Heat-bath dynamics of the paths of a 3-state Markov chain

A doubly infinite sequence of the letters a, b, c is a stationary Markov chain, whose transition matrix is [[2,1,0], [1,0,2], [1,1,1]]/3. At rate 1 each site is redrawn given all the others. Bound the generator's gap Δ in equilibrium.

All bounds are rounded outwards (lower ones down, upper ones up). The percentage width comes from the printed bounds, as does the percentage after “at least”, which is rounded down.

Minus the generator is H = Σhᵢ, with projectors hᵢ = 1 − (conditional average over site i). In each context, with a dot for that site, the odds of a:b:c are
4:1:0 in a·a
1:0:1 in b·a c·b
1:0:2 in b·b
2:1:1 in c·a
0:2:1 in c·c
Elsewhere its value is forced.
The moves connect all fillings of 4 or more sites, so only constants are invariant.

Path coupling gives Δ ≥ κ if a one-site difference between two copies always heals faster, by κ, than it spreads. The same update rule extends to forbidden configurations, so the copies may pass through those. The difference heals at rate 1, and spreads at the total variation by which it shifts a neighbour's law. When the site beyond is a, b, c, that is:
difference | left | right | worst total
a/b | 1/5, 1/6, 1/4 | 1/2, 2/3, 1 | 5/4
a/c | 4/5, 1/2, 1/2 | 3/10, 1/2, 1/3 | 13/10
b/c | 1, 1/3, 2/3 | 1/4, 1/6, 2/3 | 5/3
So κ = 1 − 5/3 = −2/3, which fails.

H² is H plus anticommutators, and only nearby ones can be negative. They obey {hᵢ,hⱼ} ≥ −c(hᵢ + hⱼ), with c the largest canonical correlation below 1 between the two sites, given the rest. The leading cases, one for each nonzero value:
context | joint weights | c²
a··a | [[4,1,0], [1,0,1], [0,0,0]] | 11/25
a··b | [[4,0,0], [1,0,2], [0,0,0]] | 8²/(4·3·5·2) = 8/15
b··a | [[4,1,0], [0,0,0], [4,2,2]] | 2/15
b··b | [[1,0,0], [0,0,0], [1,0,1]] | 1²/(1·2·2·1) = 1/4
b··c | [[0,1,0], [0,0,0], [0,2,1]] | 1²/(1·3·3·1) = 1/9
c··a | [[4,1,0], [2,0,2], [2,1,1]] | 960x² − 280x + 9 = 0, x = (35 + √685)/240
c··b | [[2,0,0], [1,0,2], [1,0,1]] | 23/72
c··c | [[0,2,0], [0,0,2], [0,2,1]] | 11/18
So c ≤ 0.782: H² ≥ (1 − 2c)H has coefficient −0.564 and fails.

The transfer matrix on a, b, c is [[2,1,0], [1,0,2], [1,1,1]]/3. From (3x + 1)(3x − 1)(x − 1) = 0 its top eigenvalue is 1, with left vector (2, 1, 1) and right (1, 1, 1). So P(aa) = 1/3, P(ab) = 1/6, P(ba) = 1/12, P(bc) = 1/6, P(ca) = 1/12, P(cb) = 1/12, P(cc) = 1/12.

Upper bounds. A test function Σₓe^(ikx)uₓ gives Δ ≤ f/S, its Dirichlet form over its variance, per site. Below, [w] is 1 where the string w occurs and 0 elsewhere. For u = [b] at k = π, f sums probability × rate × |change|² over one direction of each move that contributes: a(b→a)a 1/18 × 4/5 × 1; c(b→a)a 1/36 × 1/2 × 1; c(c→b)a 1/36 × 1/4 × 1; c(c→b)c 1/36 × 2/3 × 1. S is the Fourier sum of the covariances at all distances. The best few distinct bounds from each length of string, with k the best multiple of π/2 or π/3 for each u:
u | mean | covariance at distance 0, 1, … | k | S | f | Δ ≤
[a] | 1/2 | 1/4, 1/12, 1/36 | 0 | 1/2 | 143/1080 | 143/540
[b] | 1/4 | 3/16, −1/16, 1/48 | π | 3/8 | 181/2160 | 181/810
[a] − [c] | 1/4 | 11/16, 13/48, 11/144 | 0 | 47/32 | 821/2160 | 0.259
[b] − [c] | 0 | 1/2, −1/6, 1/18 | π | 1 | 253/1080 | 0.235
[aa] | 1/3 | 2/9, 1/9, 1/27 | 0 | 5/9 | 7/30 | 21/50
[bc] | 1/6 | 5/36, −1/36, 1/108 | π | 2/9 | 7/108 | 7/24
[aab] | 1/9 | 8/81, −1/81, −1/81 | π | 17/162 | 7/162 | 7/17
[abc] | 1/9 | 8/81, −1/81, −1/81 | π | 17/162 | 35/972 | 35/102
Optimizing u on 2, 3, 4, 5, 6 sites (4, 9, 20, 45, 101 parameters, 0.08 s) gives Δ ≤ 0.147, 0.1176, 0.1138, 0.1132, 0.1131 at k = π.

Lower bounds. Let εₘ be the least nonzero level of m consecutive terms with the worst fixed boundary. Terms more than 1 apart commute, so their products are ≥ 0, and ‖h‖ ≤ 1. Squaring the block and adding its translates, as Knabe did, then gives Δ ≥ (mεₘ − 1)/(m − 1), which no length below makes positive. A semidefinite program also finds a γ for which H² − γH splits into positive m-term pieces and positive distant products, so Δ ≥ γ.
m | largest matrix | εₘ ≥ | that boundary | unknowns in the program | γ | seconds
2 | 7 | 0.2182 | c…c | 8 | fails (≈ −0.47) | 0.03
3 | 16 | 0.1082 | c…c | 62 | 0.0289 | 0.07
4 | 36 | 0.0272 | a…c | 366 | 0.0833 | 0.1
5 | 81 | 0.0373 | a…c | 1983 | 0.1112 | 2
6 | 182 | 0.0429 | a…c | – | not run | 0.06
7 | 409 | 0.0447 | a…c | – | not run | 0.3

So 0.1112 ≤ Δ ≤ 0.1131, a width of 1.7% of the upper bound. The level ε₇ ≤ 0.0448, with <1, 1, 3, 13, 27, 38, 18% of its energy on successive terms, lies at least 59% below Δ: the ends put it inside the bulk gap.